Temple and Lehmann bounds for a harmonic trap with a Gaussian dimple in the s wave

In the continuum in three dimensions, H = −½∇² + V(r) (ħ = 1, unit mass), with V(r) = r²/2 − 20e^(−8r²). Bound the lowest level E with ℓ = 0, using N-term polynomials in r times r e^(−3r) or in r² times r e^(−3.5r²) as reduced radial functions. Errors are relative to the kinetic energy.

Bounds are rounded outwards (lower ones down, upper ones up), and Temple's parameter ρ is rounded down. Errors and the gap come from the printed numbers.

Temple's bound, E ≥ ⟨H⟩ − σ²/(ρ − ⟨H⟩) with σ² = ⟨H²⟩ − ⟨H⟩², follows from (H − E)(H − ρ) ≥ 0. It needs a ρ above ⟨H⟩ and no higher than the rest of this sector's spectrum. Interval arithmetic shows V ≥ 3.814 − 4.055/r. That Coulomb potential, a constant plus ½[−b/r] with b = 8.11, adds ½[−b²/(2n + 2)²] to that constant for n nodes. It therefore has its second level at 3.814 + ½[−(8.11/4)²] ≈ 1.759, so take ρ = 1.7. For reference, node counting gives −1.46804 < E < −1.46803, with a kinetic energy near 4.67. The tables give the N-term Ritz upper bound, that state's variance and Temple bound, and Lehmann's lower bound. Brackets give errors from the middle of the node count's interval.

For u = r e^(−3r), Hu/u = 3/r − 4.5 + 0.5r² − 20e^(−8r²). ⟨1/r⟩ = 3, ⟨r²⟩ = 1/3 ≈ 0.3333333 and ⟨e^(−8r²)⟩ ≈ 0.2976764, so ⟨H⟩ ≈ −1.28686. The square is 9/r² − 27/r + 20.25 + 3r − 4.5r² + 0.25r⁴ − 120e^(−8r²)/r + 180e^(−8r²) − 20r²e^(−8r²) + 400e^(−16r²), so ⟨H²⟩ ≈ 162.00 − 81.00 + 20.25 + 1.50 − 1.50 + 0.07 − 183.28 + 53.58 − 0.52 + 69.08 ≈ 40.18 and σ² ≈ 38.52. Temple subtracts 38.52/2.987 ≈ 12.90.
With u normalized and ru added, the matrices of 1, H and H² are S ≈ [[1, 0.5], [0.5, 0.333333]], H ≈ [[−1.28686, −0.696955], [−0.696955, 0.117294]] and G ≈ [[40.1755, −11.1939], [−11.1939, 8.17069]]. From the unrounded entries, Ritz's equation is λ² − 4.62354λ − 7.64024 ≈ 0. Lehmann's bound, the best Temple bound in the span, is the root below ρ of det(G − ρH − λ(H − ρS)), here λ² − 70.2409λ − 226.015 ≈ 0.
N | Ritz | its σ² | its Temple bound | Lehmann
1 | −1.28 (4.0%) | 38.5 | −14.2 (273%) | −14.2 (273%)
2 | −1.29 (3.8%) | 33.1 | −12.4 (234%) | −3.09 (35%)
3 | −1.34 (2.7%) | 18.7 | −7.50 (129%) | −2.62 (25%)
4 | −1.407 (1.3%) | 6.09 | −3.37 (41%) | −1.83 (7.8%)
6 | −1.4630 (0.11%) | 1.04 | −1.80 (7.1%) | −1.65 (3.9%)
8 | −1.4652 (0.061%) | 2.05 | −2.12 (14%) | −1.59 (2.6%)
At N = 8 (1.9 s), the Ritz state's innermost 1% of probability carries 88% of σ², and its outermost 1% carries under 1%.

For u = r e^(−3.5r²), Hu/u = 10.5 − 24r² − 20e^(−8r²). ⟨r²⟩ = 3/14 ≈ 0.214286 and ⟨e^(−8r²)⟩ = 7√105/225 ≈ 0.318794, so ⟨H⟩ ≈ −1.01874. The square is 110.25 − 504r² + 576r⁴ − 420e^(−8r²) + 960r²e^(−8r²) + 400e^(−16r²), so ⟨H²⟩ ≈ 110.2500 − 108.0000 + 44.0816 − 133.8935 + 30.6042 + 67.1607 ≈ 10.203 and σ² ≈ 9.165. Temple subtracts 9.165/2.719 ≈ 3.371.
Adding r²u gives S ≈ [[1, 0.214286], [0.214286, 0.0765306]], H ≈ [[−1.01874, −0.224323], [−0.224323, 0.207511]] and G ≈ [[10.2031, 3.10148], [3.10148, 3.91182]]. From the unrounded entries, Ritz's equation is λ² − 7.37236λ − 8.54951 ≈ 0. Lehmann's is λ² − 8.35355λ − 54.4912 ≈ 0.
N | Ritz | its σ² | its Temple bound | Lehmann
1 | −1.018 (9.6%) | 9.165 | −4.39 (63%) | −4.39 (63%)
2 | −1.018 (9.6%) | 9.20 | −4.41 (63%) | −4.31 (61%)
3 | −1.412 (1.2%) | 1.66 | −1.95 (10%) | −1.92 (9.7%)
4 | −1.413 (1.2%) | 1.72 | −1.97 (11%) | −1.83 (7.8%)
6 | −1.4587 (0.20%) | 0.363 | −1.58 (2.4%) | −1.531 (1.3%)
8 | −1.4661 (0.041%) | 0.0836 | −1.493 (0.53%) | −1.481 (0.28%)
At N = 8 (0.1 s), the Ritz state's innermost 1% of probability carries 8% of σ², and its outermost 1% carries 26%. The node count's ρ = 2.37 would take Lehmann's bound to −1.4771 (0.19%).

With ρ = 1.7, the tables give at best −1.481 ≤ E ≤ −1.4661, a gap of 0.32%.